The anatomy of a DQG certificate for triplet SiN⁺, (8e, 8o)

The bond length is set to 1.68 Å. H is the Coulomb Hamiltonian of 8 electrons in the 8 natural orbitals of a ³B₂ CASSCF/cc-pVDZ solution, with 6 inner orbitals (4 a₁, 1 b₁, 1 b₂) kept full. This finite model is defined by its integrals in double precision, and its lower bounds say nothing about the continuum.

Orbitals (C2v labels; main atomic weights):
1 (a₁): σ; N 2s 68%, Si 3s 14%
2 (a₁): nonbonding σ; Si 3s 66%, N 2p 13%
3 (b₁): π; N 2p 73%, Si 3p 25%
4 (a₁): mixed σ; N 2p 64%, Si 3p 17%
5 (b₂): π; N 2p 84%, Si 3p 15%
6 (b₁): π*; Si 3p 66%, N 2p 26%
7 (b₂): π*; Si 3p 80%, N 2p 15%
8 (a₁): σ*; Si 3p 55%, N 2p 16%

The determinant Φ with occupations |22211000⟩ and unpaired spins up lies at −342.9290 hartree. E is H's lowest triplet eigenvalue, in millihartree (mEh) from there, and −E will be called the correlation energy. Which spin and symmetry blocks of the D, Q and G conditions carry the lower bound, and which squares hold its slack?

Energy bounds are rounded outwards (lower ones down, upper ones up). The gaps and percentages that follow come from the printed numbers, except the channels' shares in Φ and Ψ, which are rounded to add up to 100%.

⟨H⟩ is linear in the one- and two-electron density matrices (the moments), so its minimum under conditions that every state obeys is a lower bound, here certified in interval arithmetic. The minimizing moments are called the optimum. With annihilators a, occupations n = a†a and their total N, ⟨B†B⟩ ≥ 0 for any linear combination B of monomials aa (D), a†a† (Q) or a†a (G). For aaa (T1) or a†aa (T2), the three-electron terms cancel in ⟨B†B + BB†⟩ ≥ 0. T2′ is ⟨B†B + CC†⟩ ≥ 0, where C is of type a†aa and B adds single annihilators to it. The moments are averaged over the triplet (Φ's and Ψ's below, too), and obey the sum rules ⟨S²⟩ = 2 and ⟨X(N − 8)⟩ = 0 for X = 1 or a†a. So the 8 electrons form 9 singlet and 19 triplet pairs, as do the 8 holes. The singlet operators are P(p,q) = (a_p↑a_q↓ + a_q↑a_p↓)/√2, P(p,p) = a_p↑a_p↓ and C(p,q) = (a†_p↑a_q↑ + a†_p↓a_q↓)/√2, and the triplets are represented by R(p,q) = a_p↑a_q↑ and M(p,q) = a†_p↑a_q↓. Each condition thus splits into a singlet and a triplet channel, which are matrices with a row for each operator.

Full CI (592 ³B₂ functions) gives a state Ψ with the leading weights |22211000⟩ 0.894, |22011200⟩ 0.019, |21121100⟩ 0.012, |21220010⟩ 0.012, |22111100⟩ 0.010, |22110110⟩ 0.0091 and occupations 1.984, 1.936, 1.913, 1.018, 0.979, 0.092, 0.051, 0.027. Another triplet lies only about 5.9 mEh higher, so an optimum may resemble a mixture of states more than Ψ. Ψ proves E ≤ −111.88 and is numerically exact, so a lower bound's gap to that is its own slack. DQG gives E ≥ −176.6 in 0.3 s, a gap of 64.72 mEh, or 58% of the correlation energy.

The multipliers found write H − L = Σ w B†B, with L the bound and w ≥ 0 in mEh, up to the sum rules and the spin average. So in Φ the squares add up to −L = 176.6 mEh. These are the largest, with the leading terms of each normalized B (all such details are uncertified).
block | terms of B that annihilate Φ | its other terms | w | ⟨B†B⟩ in Φ | product
G singlet A₁ | 0.42 C(3,6) − 0.41 C(4,8) − 0.35 C(5,7) + … | 0.24 C(2,2) + 0.19 C(6,3) + 0.18 C(4,2) − 0.16 C(7,5) − 0.14 C(5,5) + … | 1216 | 0.077 | 93.6
D singlet A₁ | 0.61 P(7,7) + 0.56 P(6,6) + 0.47 P(8,8) + … | 0.19 P(2,2) + 0.11 P(3,3) + 0.07 P(2,4) + 0.06 P(1,1) + 0.03 P(1,4) + … | 218 | 0.056 | 12.2
Q singlet A₁ | 0.61 P†(1,1) − 0.47 P†(1,2) − 0.27 P†(2,4) + … | 0.11 P†(5,7) + 0.10 P†(4,8) + 0.07 P†(6,6) + 0.04 P†(8,8) + 0.03 P†(7,7) | 528 | 0.018 | 9.50
Q singlet A₁ | 0.61 P†(2,2) + 0.50 P†(1,2) + 0.30 P†(1,1) + … | 0.14 P†(7,7) − 0.11 P†(4,8) − 0.11 P†(5,7) + 0.09 P†(6,6) + 0.08 P†(8,8) | 195 | 0.045 | 8.78
That is 70% of the sum.

In Ψ they add up to the gap, and the bound would be exact if every B annihilated Ψ. These are the largest there.
block | terms of B that annihilate Φ | its other terms | w | ⟨B†B⟩ in Ψ | product
G singlet A₁ | 0.42 C(3,6) − 0.41 C(4,8) − 0.35 C(5,7) + … | 0.24 C(2,2) + 0.19 C(6,3) + 0.18 C(4,2) − 0.16 C(7,5) − 0.14 C(5,5) + … | 1216 | 0.0071 | 8.63
G triplet A₁ | 0.66 M(1,1) − 0.35 M(8,8) − 0.32 M(7,7) + … | −0.05 M(4,2) − 0.04 M(4,4) + 0.03 M(5,5) − 0.03 M(7,5) − 0.02 M(8,1) + … | 417 | 0.0083 | 3.46
G singlet A₂ | 0.67 C(7,6) − 0.61 C(6,7) + 0.28 C(5,6) + … | −0.21 C(5,3) − 0.08 C(6,5) + 0.03 C(7,3) | 91.0 | 0.037 | 3.37
G triplet A₁ | 0.74 M(1,8) + 0.58 M(1,2) + 0.17 M(2,4) + … | −0.07 M(6,3) + 0.06 M(8,4) + 0.06 M(7,5) − 0.05 M(8,1) − 0.03 M(4,1) + … | 530 | 0.0060 | 3.18
That is 29% of the sum.

Each channel's share of those two sums, over all its squares before rounding, and the bound without it:
channel | rows | in Φ | in Ψ | E ≥ without it | factor on the gap
D singlet | 36 | 12% | 11% | −188.3 | ×1.18
D triplet | 28 | < 1% | 6% | −180.0 | ×1.05
Q singlet | 36 | 16% | 22% | −227.7 | ×1.79
Q triplet | 28 | < 1% | < 1% | −176.6 | ×1.00
G singlet | 64 | 65% | 43% | −1648 | ×23.7
G triplet | 64 | 7% | 18% | −193.1 | ×1.25

Without the G singlet, the optimum violates G, for example on orbitals 3, 5 [π] and 6, 7 [π*]. Take B₁ = a†₇↑a₅↑, B₂ = a†₃↑a₆↑ and B₃ = a†₃↓a₆↓.
rounded mean of | Ψ | optimum
B₁†B₁ = n₅↑(1−n₇↑) = n₅↑ − n₅↑n₇↑ | 0.482 | 0.528
B₂†B₂ = (1−n₃↑)n₆↑ = n₆↑ − n₃↑n₆↑ | 0.038 | 0.253
B₃†B₃ = (1−n₃↓)n₆↓ = n₆↓ − n₃↓n₆↓ | 0.038 | 0.253
B₁†B₂ = a†₅↑a₇↑a†₃↑a₆↑ = a†₃↑a†₅↑a₇↑a₆↑ | 0.025 | 0.347
B₁†B₃ = a†₅↑a₇↑a†₃↓a₆↓ = a†₃↓a†₅↑a₇↑a₆↓ | 0.039 | 0.334
B₂†B₃ = a†₆↑a₃↑a†₃↓a₆↓ = −a†₃↓a†₆↑a₆↓a₃↑ | 0.011 | −0.026
For B = B₁ − B₂ − B₃, the last column gives ⟨B†B⟩ = 0.528 + 0.253 + 0.253 − 2×0.347 − 2×0.334 − 2×0.026 = −0.380, against 0.452 in Ψ.

Without the Q singlet, the optimum violates Q, for example on orbital 3 [π]. For B = a†₃↑a†₃↓, B†B = (1−n₃↑)(1−n₃↓) = 1 − n₃↑ − n₃↓ + n₃↑n₃↓ has the mean 0.023 in Ψ, but −0.092 in that optimum.

Without the G triplet, the optimum violates G, for example on orbital 2 [nonbonding σ]. For B = a†₂↑a₂↓, B†B = (1−n₂↑)n₂↓ = n₂↓ − n₂↑n₂↓ has the mean 0.020 in Ψ, but −0.019 in that optimum.

Without the D singlet, the optimum violates D, for example on orbitals 2 [nonbonding σ], 5 [π] and 7 [π*]. Take B₁ = a₂↓a₂↑, B₂ = a₅↓a₅↑ and B₃ = a₇↓a₇↑.
rounded mean of | Ψ | optimum
B₁†B₁ = n₂↑n₂↓ | 0.948 | 0.914
B₂†B₂ = n₅↑n₅↓ | 0.006 | 0.373
B₃†B₃ = n₇↑n₇↓ | 0.009 | 0.028
B₁†B₂ = a†₂↑a†₂↓a₅↓a₅↑ | −0.001 | 0.027
B₁†B₃ = a†₂↑a†₂↓a₇↓a₇↑ | −0.085 | −0.165
B₂†B₃ = a†₅↑a†₅↓a₇↓a₇↑ | 0.000 | −0.115
For B = B₁ + B₂ + 4B₃, the last column gives ⟨B†B⟩ = 0.914 + 0.373 + 16×0.028 + 2×0.027 − 8×0.165 − 8×0.115 = −0.451, against 0.416 in Ψ.

Without the D triplet, the optimum violates D, for example on orbitals 3 [π] and 6 [π*]. For B = a₆↑a₃↑, B†B = n₃↑n₆↑ has the mean 0.008 in Ψ, but −0.011 in that optimum.

Dropping a single symmetry block of G gives these lower bounds, and factors on the gap.
symmetry | rows | singlet | triplet
A₁ | 24 | −1633 (×23.5) | −191.6 (×1.23)
A₂ | 8 | −179.1 (×1.04) | −176.6 (×1.00)
B₁ | 16 | −188.6 (×1.19) | −177.0 (×1.01)
B₂ | 16 | −189.3 (×1.20) | −177.4 (×1.01)

Adding three-index channels to DQG, one at a time:
added | rows | E ≥ | gap closed | seconds
T1 doublet | 168 | −148.9 | 43% | 0.6
T1 quartet | 56 | −170.0 | 10% | 0.3
T2′ doublet | 520 | −117.52 | 91% | 2.6
T2′ quartet | 224 | −156.8 | 31% | 0.6
all four | 968 | −116.84 | 92% | 3.7